Handy–Bessis bounds for a superconducting island with Josephson energy 2 cos φ

A superconducting island has H = 4n² + V in units of its charging energy e²/2C, with V = 2 cos φ. The phase φ has period 2π, and n = −i d/dφ counts Cooper pairs, with no cut-off. Bound the lowest level, E₀.

Bounds, including derived ones, are rounded outwards (lower ones down, upper ones up). Widths come from the printed numbers.

The lowest state has no node, so cₜ = ∫ψ cos tφ dφ are the moments of a positive measure. For a test function h, (H − E)h = R with
  R = −4h″ + (2 cos φ − E)h.
At E = E₀, ∫Rψ dφ = 0. Taking h = cos tφ gives
  cₜ₊₁ + [4t² − E]cₜ + cₜ₋₁ = 0
With c₀ = 1, in terms of E alone,
  c₁ = 0.5E
  c₂ = −1 − 2E + 0.5E²
  c₃ = 16 + 30.5E − 10E² + 0.5E³
  c₄ = −575 − 1080E + 390E² − 28E³ + 0.5E⁴
  c₅ = 36784 + 68514.5E − 26030E² + 2181.5E³ − 60E⁴ + 0.5E⁵

Their Toeplitz matrix must be positive. Where that fails, some h has R > 0, which the integral above forbids at E₀. At E = −0.456,
  h = 1300 − 591.4 cos φ + 36 cos 2φ − cos 3φ
  h″ = 591.4 cos φ − 144 cos 2φ + 9 cos 3φ
  R = 1.4 + 0.7216 cos φ + 0.016 cos 2φ − 0.456 cos 3φ − cos 4φ
R is positive, with minimum 0.15 at φ = π. As h > 0 too, the local energy E + R/h exceeds E, and E₀ > −0.456 (Barta).
At E = −0.454,
  h = −1295.8 + 590 cos φ − 36 cos 2φ + cos 3φ
  h″ = −590 cos φ + 144 cos 2φ − 9 cos 3φ
  R = 1.7068 + 0.26 cos φ − 1.344 cos 2φ + 0.454 cos 3φ + cos 4φ
R is positive, with minimum 0.30 at φ ≈ ±2.65. Here h < 0, so the local energy E + R/h is below E, and E₀ < −0.454.
The table has the best bounds found as more moments are used, each with an exactly checked h. Diagonalization guides the search for E. The interval's width is relative to the first excitation energy, E₁ − E₀ ≈ 4.37.

moments up to | largest parity block | E₀ | width | seconds
harmonic 2 | 2 | [−0.83, 0.01] | 0.19 | 0.03
harmonic 4 | 3 | [−0.4558, −0.4544] | 3.2×10⁻⁴ | 0.03
harmonic 6 | 4 | [−0.45513871, −0.45513850] | 4.8×10⁻⁸ | 0.04

E₀ is concave in the coefficient of cos φ in V, with slope ⟨cos φ⟩. The same method gives E₀ ≥ −0.4140842 at 1.9 and E₀ ≥ −0.4976628 at 2.1. The chords to E₀ ≤ −0.45513850 at 2 put ⟨cos φ⟩ in [−0.426, −0.410], and diagonalization gives −0.418.

Perturbation theory about the free island multiplies its lowest state by 1 + h₁ + h₂ + …, with
  h₁ = −0.5 cos φ
  h₂ = 0.03125 cos 2φ
Its energy term vanishes at orders 3 and 5. Its partial sums, of the terms as rounded, compare with the best bounds on E₀ as follows.

order | energy term | sum | (sum − nearer bound)/(E₁ − E₀)
0 and 1 | 0 | 0 | 0.10
2 | −0.5 | −0.50000 | −0.010
4 | 7/128 ≈ 0.05469 | −0.44531 | 0.0022
6 | −29/2304 ≈ −0.01259 | −0.45790 | −6.3×10⁻⁴

Let E* be the lowest level for V = cos φ. With test functions h,
  R = −4h″ + (cos φ − E)h
  0.5cₜ₊₁ + [4t² − E]cₜ + 0.5cₜ₋₁ = 0
  c₁ = E
  c₂ = −1 − 8E + 2E²
  c₃ = 32 + 253E − 80E² + 4E³
At E = −0.1228,
  h = 10600 − 2580 cos φ + 80 cos 2φ − cos 3φ
  h″ = 2580 cos φ − 320 cos 2φ + 9 cos 3φ
  R = 11.68 + 3.176 cos φ − 0.676 cos 2φ + 3.8772 cos 3φ − 0.5 cos 4φ
R is positive, with minimum 3.5 at φ = π. Also h > 0, so E* > −0.1228.
At E = −0.1207,
  h = −10590 + 2580 cos φ − 80 cos 2φ + cos 3φ
  h″ = −2580 cos φ + 320 cos 2φ − 9 cos 3φ
  R = 11.787 + 1.406 cos φ + 0.844 cos 2φ − 3.8793 cos 3φ + 0.5 cos 4φ
R is positive, with minimum 6.5 at φ ≈ ±2.13. Here h < 0, so the local energy E + R/h is below E, and E* < −0.1207.
Moments up to harmonic 6 put E* in [−0.12176555, −0.12176554], and E* − E₀ in [0.33337295, 0.33337317].